The anatomy of a DQG certificate for quartet MgC⁺, (5e, 8o)

The bond length is set to 2.01 Å. H is the Coulomb Hamiltonian of 5 electrons in the 8 natural orbitals of a ⁴A₂ CASSCF/def2-SVP solution, with 6 inner orbitals (4 a₁, 1 b₁, 1 b₂) kept full. This finite model is defined by its integrals in double precision, and its lower bounds say nothing about the continuum.

Orbitals (C2v labels; main atomic weights; outer means beyond the valence shells):
1 (a₁): σ; C 2s 74%, Mg 3s 15%
2 (a₁): σ; C 2p 64%, C 2s 20%
3 (b₁), 4 (b₂): C 2pπ
5 (a₁): σ*; Mg 3s 51%, C 2p 25%, non-valence 11%
6 (b₁), 7 (b₂): partly outer C pπ
8 (a₁): outer C sσ

The determinant Φ with occupations |21110000⟩ and unpaired spins up lies at −236.9584 hartree. E is H's lowest quartet eigenvalue, in millihartree (mEh) from there, and −E will be called the correlation energy. Which spin and symmetry blocks of the D, Q and G conditions carry the lower bound, and which squares hold its slack?

Energy bounds are rounded outwards (lower ones down, upper ones up). The gaps and percentages that follow come from the printed numbers, except the channels' shares in Φ and Ψ, which are rounded to add up to 100%.

⟨H⟩ is linear in the one- and two-electron density matrices (the moments), so its minimum under conditions that every state obeys is a lower bound, here certified in interval arithmetic. The minimizing moments are called the optimum. With annihilators a, occupations n = a†a and their total N, ⟨B†B⟩ ≥ 0 for any linear combination B of monomials aa (D), a†a† (Q) or a†a (G). For aaa (T1) or a†aa (T2), the three-electron terms cancel in ⟨B†B + BB†⟩ ≥ 0. T2′ is ⟨B†B + CC†⟩ ≥ 0, where C is of type a†aa and B adds single annihilators to it. The moments are averaged over the quartet (Φ's and Ψ's below, too), and obey the sum rules ⟨S²⟩ = 15/4 and ⟨X(N − 5)⟩ = 0 for X = 1 or a†a. So the 5 electrons form 5/2 singlet and 15/2 triplet pairs, and the 11 holes 16 and 39. The singlet operators are P(p,q) = (a_p↑a_q↓ + a_q↑a_p↓)/√2, P(p,p) = a_p↑a_p↓ and C(p,q) = (a†_p↑a_q↑ + a†_p↓a_q↓)/√2, and the triplets are represented by R(p,q) = a_p↑a_q↑ and M(p,q) = a†_p↑a_q↓. Each condition thus splits into a singlet and a triplet channel, which are matrices with a row for each operator.

Full CI (144 ⁴A₂ functions) gives a state Ψ with the leading weights |21110000⟩ 0.959, |01112000⟩ 0.0046, |11111000⟩ 0.0043, |21000110⟩ 0.0031, |11011100⟩ 0.0030, |11101010⟩ 0.0030 and occupations 1.964, 0.989, 0.989, 0.989, 0.031, 0.015, 0.015, 0.008. Ψ proves E ≤ −50.744 and is numerically exact, so a lower bound's gap to that is its own slack. DQG gives E ≥ −68.01 in 0.3 s, a gap of 17.266 mEh, or 34% of the correlation energy.

The multipliers found write H − L = Σ w B†B, with L the bound and w ≥ 0 in mEh, up to the sum rules and the spin average. So in Φ the squares add up to −L = 68.01 mEh. These are the largest, with the leading terms of each normalized B (all such details are uncertified).
block | terms of B that annihilate Φ | its other terms | w | ⟨B†B⟩ in Φ | product
G singlet A₁ | 0.46 C(3,6) − 0.46 C(4,7) − 0.37 C(1,5) + … | 0.12 C(6,3) − 0.12 C(7,4) − 0.11 C(5,2) − 0.08 C(5,1) + 0.07 C(2,1) + … | 1110 | 0.033 | 36.6
D singlet A₁ | 0.41 P(6,6) + 0.41 P(7,7) − 0.35 P(3,6) + … | 0.08 P(1,1) − 0.07 P(1,2) | 453 | 0.0089 | 4.03
G singlet B₁ | 0.71 C(1,3) + 0.41 C(2,6) + 0.28 C(3,5) + … | 0.06 C(6,2) + 0.06 C(3,1) + 0.05 C(5,3) − 0.02 C(6,1) − 0.01 C(8,3) | 426 | 0.0056 | 2.39
G singlet B₂ | 0.71 C(1,4) − 0.41 C(2,7) + 0.28 C(4,5) + … | −0.06 C(7,2) + 0.06 C(4,1) + 0.05 C(5,4) + 0.02 C(7,1) − 0.01 C(8,4) | 426 | 0.0056 | 2.39
That is 67% of the sum.

In Ψ they add up to the gap, and the bound would be exact if every B annihilated Ψ. These are the largest there.
block | terms of B that annihilate Φ | its other terms | w | ⟨B†B⟩ in Ψ | product
Q singlet A₁ | 0.72 P†(1,1) + 0.45 P†(3,3) + 0.45 P†(4,4) + … | 0.07 P†(5,5) + 0.07 P†(2,5) − 0.03 P†(3,6) + 0.03 P†(4,7) + 0.02 P†(6,6) + … | 216 | 0.0075 | 1.62
G triplet A₁ | 0.66 M(1,8) + 0.32 M(2,8) − 0.30 M(3,6) + … | −0.05 M(6,3) + 0.05 M(7,4) + 0.02 M(8,2) + 0.02 M(2,1) + 0.02 M(5,2) + … | 540 | 0.0030 | 1.62
G singlet A₁ | 0.46 C(3,6) − 0.46 C(4,7) − 0.37 C(1,5) + … | 0.12 C(6,3) − 0.12 C(7,4) − 0.11 C(5,2) − 0.08 C(5,1) + 0.07 C(2,1) + … | 1110 | 0.0014 | 1.55
G singlet B₁ | 0.71 C(1,3) + 0.41 C(2,6) + 0.28 C(3,5) + … | 0.06 C(6,2) + 0.06 C(3,1) + 0.05 C(5,3) − 0.02 C(6,1) − 0.01 C(8,3) | 426 | 0.0033 | 1.41
That is 36% of the sum.

Each channel's share of those two sums, over all its squares before rounding, and the bound without it:
channel | rows | in Φ | in Ψ | E ≥ without it | factor on the gap
D singlet | 36 | 18% | 20% | −98.1 | ×2.74
D triplet | 28 | 3% | 7% | −73.9 | ×1.34
Q singlet | 36 | 3% | 10% | −81.9 | ×1.80
Q triplet | 28 | < 1% | < 1% | −68.01 | ×1.00
G singlet | 64 | 68% | 44% | −261 | ×12.2
G triplet | 64 | 8% | 19% | −70.05 | ×1.12

Without the G singlet, the optimum violates G, for example on orbitals 2 [σ] and 3 [C 2pπ]. Take B₁ = a†₂↑a₃↑ and B₂ = a†₂↓a₃↓.
rounded mean of | Ψ | optimum
B₁†B₁ = (1−n₂↑)n₃↑ = n₃↑ − n₂↑n₃↑ | 0.169 | 0.080
B₂†B₂ = (1−n₂↓)n₃↓ = n₃↓ − n₂↓n₃↓ | 0.169 | 0.080
B₁†B₂ = a†₃↑a₂↑a†₂↓a₃↓ = −a†₂↓a†₃↑a₃↓a₂↑ | −0.160 | −0.150
In the last column the cross term's size exceeds the Cauchy–Schwarz limit √(0.080×0.080) = 0.080. For B = B₁ + B₂, ⟨B†B⟩ = 0.080 + 0.080 − 2×0.150 = −0.140, against 0.018 in Ψ.

Without the D singlet, the optimum violates D, for example on orbitals 2 [σ] and 5 [σ*]. Take B₁ = a₂↓a₂↑ and B₂ = a₅↓a₅↑.
rounded mean of | Ψ | optimum
B₁†B₁ = n₂↑n₂↓ | 0.003 | 0.012
B₂†B₂ = n₅↑n₅↓ | 0.007 | 0.009
B₁†B₂ = a†₂↑a†₂↓a₅↓a₅↑ | −0.001 | −0.072
In the last column the cross term's size exceeds the Cauchy–Schwarz limit √(0.012×0.009) = 0.010. For B = B₁ + B₂, ⟨B†B⟩ = 0.012 + 0.009 − 2×0.072 = −0.123, against 0.008 in Ψ.

Without the Q singlet, the optimum violates Q, for example on orbitals 1 [σ] and 3 [C 2pπ]. Take B₁ = a†₁↑a†₁↓ and B₂ = a†₃↑a†₃↓.
rounded mean of | Ψ | optimum
B₁†B₁ = (1−n₁↑)(1−n₁↓) = 1 − n₁↑ − n₁↓ + n₁↑n₁↓ | 0.007 | 0.018
B₂†B₂ = (1−n₃↑)(1−n₃↓) = 1 − n₃↑ − n₃↓ + n₃↑n₃↓ | 0.013 | 0.015
B₁†B₂ = a₁↓a₁↑a†₃↑a†₃↓ = a†₃↑a†₃↓a₁↓a₁↑ | 0.000 | −0.095
In the last column the cross term's size exceeds the Cauchy–Schwarz limit √(0.018×0.015) = 0.016. For B = B₁ + B₂, ⟨B†B⟩ = 0.018 + 0.015 − 2×0.095 = −0.157, against 0.020 in Ψ.

Without the D triplet, the optimum violates D, for example on orbitals 1 [σ], 5 [σ*] and 8 [outer C sσ]. Take B₁ = a₅↑a₁↑ and B₂ = a₈↑a₁↑.
rounded mean of | Ψ | optimum
B₁†B₁ = n₁↑n₅↑ | 0.005 | 0.003
B₂†B₂ = n₁↑n₈↑ | 0.002 | 0.000
B₁†B₂ = n₁↑a†₅↑a₈↑ | 0.002 | 0.006
In the last column B₂ has a mean square of about zero, which by Cauchy–Schwarz leaves no room for such a cross term. For B = B₁ − B₂, ⟨B†B⟩ = 0.003 + 0.000 − 2×0.006 = −0.009, against 0.003 in Ψ.

Without the G triplet, the optimum violates G, for example on orbital 1 [σ]. For B = a†₁↑a₁↓, B†B = (1−n₁↑)n₁↓ = n₁↓ − n₁↑n₁↓ has the mean 0.012 in Ψ, but −0.013 in that optimum.

Dropping a single symmetry block of G gives these lower bounds, and factors on the gap.
symmetry | rows | singlet | triplet
A₁ | 24 | −226.2 (×10.2) | −69.88 (×1.11)
A₂ | 8 | −70.08 (×1.12) | −68.01 (×1.00)
B₁ | 16 | −79.1 (×1.64) | −68.23 (×1.01)
B₂ | 16 | −79.1 (×1.64) | −68.23 (×1.01)

Adding three-index channels to DQG, one at a time:
added | rows | E ≥ | gap closed | seconds
T1 doublet | 168 | −63.34 | 27% | 0.6
T1 quartet | 56 | −68.01 | 0% | 0.4
T2′ doublet | 520 | −52.255 | 91% | 3.0
T2′ quartet | 224 | −65.97 | 12% | 0.7
all four | 968 | −52.231 | 91% | 3.5